Projector identities for a valence-bond solid on a graph of five sites and five bonds

H is a sum over bonds i–j of polynomials in x = Sᵢ·Sⱼ (ħ = 1). Enclose its lowest eigenvalue E₀ for
  (a) spins 1, 1, 3/2, 1, 1/2, with x² + 3x on 1–2; 2x² + 8x on 1–3, 2–3; 2x² + 6x on 3–4; x on 4–5
  (b) spins 1, 1, 2, 2, 1, with x² + 4x on 1–2; x² + 4x on 1–3, 2–3; x³ + 14x² + 62x on 3–4; x on 4–5
  (c) spins 1, 1, 3/2, 2, 3/2, with x² + 2x on 1–2; 2x² + 6x on 1–3, 2–3; 4x³ + 32x² + 69x on 3–4; 2x on 4–5
  (d) spins 1, 1, 3/2, 1, 1/2, with x² + 5x on 1–2; 2x² + 6x on 1–3, 2–3; 2x² + 7x on 3–4; x on 4–5

Bounds are rounded outwards (lower ones down, upper ones up). Percentages come from the rounded numbers as printed.

(a) On a bond of total spin S, x = [S(S+1) − sᵢ(sᵢ+1) − sⱼ(sⱼ+1)]/2, which gives each term's whole spectrum:
bonds | S | x | term
1–2 | 0, 1, 2 | −2, −1, 1 | −2, −2, 4
1–3, 2–3 | 1/2, 3/2, 5/2 | −5/2, −1, 3/2 | −15/2, −6, 33/2
3–4 | 1/2, 3/2, 5/2 | −5/2, −1, 3/2 | −5/2, −4, 27/2
4–5 | 1/2, 3/2 | −1, 1/2 | −1, 1/2
The least values give E₀ ≥ −2 + 2·(−15/2) − 4 − 1 = −22.

Following Affleck, Kennedy, Lieb and Tasaki, split each spin s into 2s spins ½, put m singlets on each bond, and symmetrize each site. A bond then has S ≤ sᵢ + sⱼ − m. Expanding this state in coherent states shows that its ⟨x⟩ is (sᵢ + 1)(sⱼ + 1) times the mean of Ωᵢ·Ωⱼ for unit vectors with the weight Π(1 − Ωᵢ·Ωⱼ)ᵐ. On a bond in no loop, that mean is −m/(m + 2). On a loop of L single bonds it is (u + uᴸ⁻¹)/(1 + 3uᴸ), with u = −1/3. In the valence-bond state,
  1–2: m = 1 and S ≤ 1, so (x + 2)(x + 1) = x² + 3x + 2 vanishes and the term is −2
  1–3, 2–3: m = 1 and S ≤ 3/2, so (2x + 5)(x + 1) = 2x² + 7x + 5 vanishes and the term is −5 + x, with ⟨x⟩ = 2·(5/2)·(−1/4) = −5/4
  3–4: m = 1 and S ≤ 3/2, so (2x + 5)(x + 1) = 2x² + 7x + 5 vanishes and the term is −5 − x, with ⟨x⟩ = 2·(5/2)·(−1/3) = −5/3
  4–5: m = 1 and S ≤ 1/2, so x = −1 and the term is −1
This gives ⟨H⟩ = −2 + 2·(−25/4) − 10/3 − 1 = −113/6 ≤ −18.8333.

Hence −22 ≤ E₀ ≤ −18.8333, a gap of 26% of the combined range of the leftover multiples of x (12). Numerically (uncertified) E₀ ≈ −18.8595, so the lower bound has over 99% of the slack.

(b) The spectra are
bonds | S | x | term
1–2 | 0, 1, 2 | −2, −1, 1 | −4, −3, 5
1–3, 2–3 | 1, 2, 3 | −3, −1, 2 | −3, −3, 12
3–4 | 0, 1, 2, 3, 4 | −6, −5, −3, 0, 4 | −84, −85, −87, 0, 536
4–5 | 1, 2, 3 | −3, −1, 2 | −3, −1, 2
The least values give E₀ ≥ −4 + 2·(−3) − 87 − 3 = −100.

In the valence-bond state,
  1–2: m = 1 and S ≤ 1, so (x + 2)(x + 1) = x² + 3x + 2 vanishes and the term is −2 + x, with ⟨x⟩ = 2·2·(−1/4) = −1
  1–3, 2–3: m = 1 and S ≤ 2, so (x + 3)(x + 1) = x² + 4x + 3 vanishes and the term is −3
  3–4: m = 2 and S ≤ 2, so (x + 6)(x + 5)(x + 3) = x³ + 14x² + 63x + 90 vanishes and the term is −90 − x, with ⟨x⟩ = 3·3·(−1/2) = −9/2
  4–5: m = 2 and S ≤ 1, so x = −3 and the term is −3
This gives ⟨H⟩ = −3 + 2·(−3) − 171/2 − 3 = −195/2 = −97.5.

Hence −100 ≤ E₀ ≤ −97.5, a gap of 19% of the combined range of the leftover multiples of x (13). Numerically E₀ ≈ −97.5858, so the lower bound has 97% of the slack.

(c) The spectra are
bonds | S | x | term
1–2 | 0, 1, 2 | −2, −1, 1 | 0, −1, 3
1–3, 2–3 | 1/2, 3/2, 5/2 | −5/2, −1, 3/2 | −5/2, −4, 27/2
3–4 | 1/2, 3/2, 5/2, 7/2 | −9/2, −3, −1/2, 3 | −27, −27, −27, 603
4–5 | 1/2, 3/2, 5/2, 7/2 | −9/2, −3, −1/2, 3 | −9, −6, −1, 6
The least values give E₀ ≥ −1 + 2·(−4) − 27 − 9 = −45.

In the valence-bond state,
  1–2: m = 1 and S ≤ 1, so (x + 2)(x + 1) = x² + 3x + 2 vanishes and the term is −2 − x, with ⟨x⟩ = 2·2·(−1/4) = −1
  1–3, 2–3: m = 1 and S ≤ 3/2, so (2x + 5)(x + 1) = 2x² + 7x + 5 vanishes and the term is −5 − x, with ⟨x⟩ = 2·(5/2)·(−1/4) = −5/4
  3–4: m = 1 and S ≤ 5/2, so (2x + 9)(x + 3)(2x + 1) = 4x³ + 32x² + 69x + 27 vanishes and the term is −27
  4–5: m = 3 and S ≤ 1/2, so x = −9/2 and the term is −9
This gives ⟨H⟩ = −1 + 2·(−15/4) − 27 − 9 = −89/2 = −44.5.

Hence −45 ≤ E₀ ≤ −44.5, a gap of 4.5% of the combined range of the leftover multiples of x (11). Numerically E₀ ≈ −44.5000, so the lower bound has all of the slack.

(d) The spectra are
bonds | S | x | term
1–2 | 0, 1, 2 | −2, −1, 1 | −6, −4, 6
1–3, 2–3 | 1/2, 3/2, 5/2 | −5/2, −1, 3/2 | −5/2, −4, 27/2
3–4 | 1/2, 3/2, 5/2 | −5/2, −1, 3/2 | −5, −5, 15
4–5 | 1/2, 3/2 | −1, 1/2 | −1, 1/2
The least values give E₀ ≥ −6 + 2·(−4) − 5 − 1 = −20.

In the valence-bond state,
  1–2: m = 1 and S ≤ 1, so (x + 2)(x + 1) = x² + 3x + 2 vanishes and the term is −2 + 2x, with ⟨x⟩ = 2·2·(−1/4) = −1
  1–3, 2–3: m = 1 and S ≤ 3/2, so (2x + 5)(x + 1) = 2x² + 7x + 5 vanishes and the term is −5 − x, with ⟨x⟩ = 2·(5/2)·(−1/4) = −5/4
  3–4: m = 1 and S ≤ 3/2, so (2x + 5)(x + 1) = 2x² + 7x + 5 vanishes and the term is −5
  4–5: m = 1 and S ≤ 1/2, so x = −1 and the term is −1
This gives ⟨H⟩ = −4 + 2·(−15/4) − 5 − 1 = −35/2 = −17.5.

Hence −20 ≤ E₀ ≤ −17.5, a gap of 18% of the combined range of the leftover multiples of x (14). Numerically E₀ ≈ −17.5000, so the lower bound has all of the slack.